Torsional levels of dichloroacetyl fluoride

Let φ be the H–C–C–O dihedral angle of dichloroacetyl fluoride (SMILES O=C(F)C(Cl)Cl). In cm⁻¹, on 2π-periodic functions,

H = −F d²/dφ² + V, F = 0.494, V = 505 + 54 cos φ − 303 cos 2φ − 301 cos 3φ + 53 cos 4φ − 8 cos 5φ.

V was fitted to MP2/def2-TZVP energies along a relaxed scan (rms error 6 cm⁻¹), and F to the inverse reduced moment of inertia; the rounded numbers define H. Let E₀ < E₁ < … be the levels whose states are even in φ. Bound the ground level E₀ and the spacings above it, and find what they prove about the shape of dichloroacetyl fluoride. All claims are about this model, not about experiment.

Bounds, including derived ones, the tabulated min U and any figure marked "at least", are rounded outwards (lower ones down, upper ones up). Percentages come from the printed numbers.

Between 0° and 180°, V peaks at 72° (1018.8) and 180° (510.0). The well at 0° has V = 0.000 and V″ = 3219.00, so its harmonic quantum is √(2·0.494·3219.00) = 56.395 and its harmonic ground level 28.198. The well at 136° has V = 195.124 and V″ = 2910.96, so its harmonic quantum is √(2·0.494·2910.96) = 53.629 and its harmonic ground level 221.939.

For any S(φ), Barta's inequality with exp S gives E₀ ≥ min U, where U = V − 0.494(S″ + S′²). A cosine series S makes U a polynomial in cos φ, whose minimum is checked by Sturm's theorem.

S = 25 cos φ gives U ≈ 350.6 + 66.4 cos φ − 148.6 cos 2φ − 301.0 cos 3φ + 53.0 cos 4φ − 8.0 cos 5φ, with the minima 12.3 at 0° and 20.6 at 130°.

S = 36.459 cos φ + 5.045 cos 2φ gives a U with the minima 27.9615 at 5° and 27.9956 at 125°.

S = 37.994613 cos φ + 5.73006 cos 2φ − 0.470905 cos 3φ gives a U with the minima 27.998294 at 0°, 27.998292 at 9° and 27.998313 at 120°.

cosines in S | best min U found | distance to the upper bound 27.998532, relative to the zero-point energy 28.0 | time
1 | 12.3 | 56% | 70 ms
2 | 27.961 | 0.13% | 100 ms
3 | 27.99829 | 0.00086% | 200 ms

Excited levels need another argument. Keep cos mφ for m ≤ M. Within the omitted waves H ≥ 0.494m², and only the first 5 of them couple back, so a finite matrix bounds every level from below. That floor passes E₂ only from m ≈ √(221.5/0.494) = 21.2. The upper ends are Ritz values, and the results after this table use M = 48. Rows that would repeat the one above are left out.

M | E₀ | E₂ | time
6 | [−106, 70] | [11, 385] | 7 ms
12 | [−46, 33] | [42, 226] | 10 ms
18 | [25.7, 28.2] | [112, 222] | 20 ms
24 | [27.9927, 28.0012] | [177, 222] | 20 ms
30 | [27.998518, 27.998543] | [221.529329, 221.529349] | 30 ms
36 | [27.998531, 27.998532] | [221.529341, 221.529342] | 30 ms

In this table Barta's bound with 3 cosines is passed at M = 30. The lowest harmonic level, 28.198, is too high by at least 0.19.

With E₁ in [138.3716, 138.3717], the spacing E₁ − E₀ is 110.37 to 110.38. The same truncation works in the other sector, where the bounds are subtracted before rounding. Among sin mφ, the lowest level is 55.593 to 55.594 above E₀. E₀ is about 482.0 below the lowest peak, at 180°.

Which levels belong to the well at 136°? A Ritz vector's residual, over the certified distance to the neighbouring levels, bounds the error in any probability (Davis–Kahan), here by 8×10⁻⁷. The weights from 72° to 180°, with its symmetric images, are:

level | energy | weight
E₀ | [27.998531, 27.998532] | ≤ 0.001
E₁ | [138.3716, 138.3717] | ≤ 0.001
E₂ | [221.529341, 221.529342] | ≥ 0.999

So E₂ is the first of these levels to lie mostly in that range, and it is below the well's rim, 1018.8. That conformer of dichloroacetyl fluoride is 193.53 to 193.54 cm⁻¹ above the ground level. Against the well at 0°, the minima alone would say 195.12, and the harmonic levels 193.74.

Gaps and ratios use the printed bounds unless stated. Intermediate decimals and uncertified values are each rounded from full precision, but the harmonic levels and the differences between wells use the printed ones.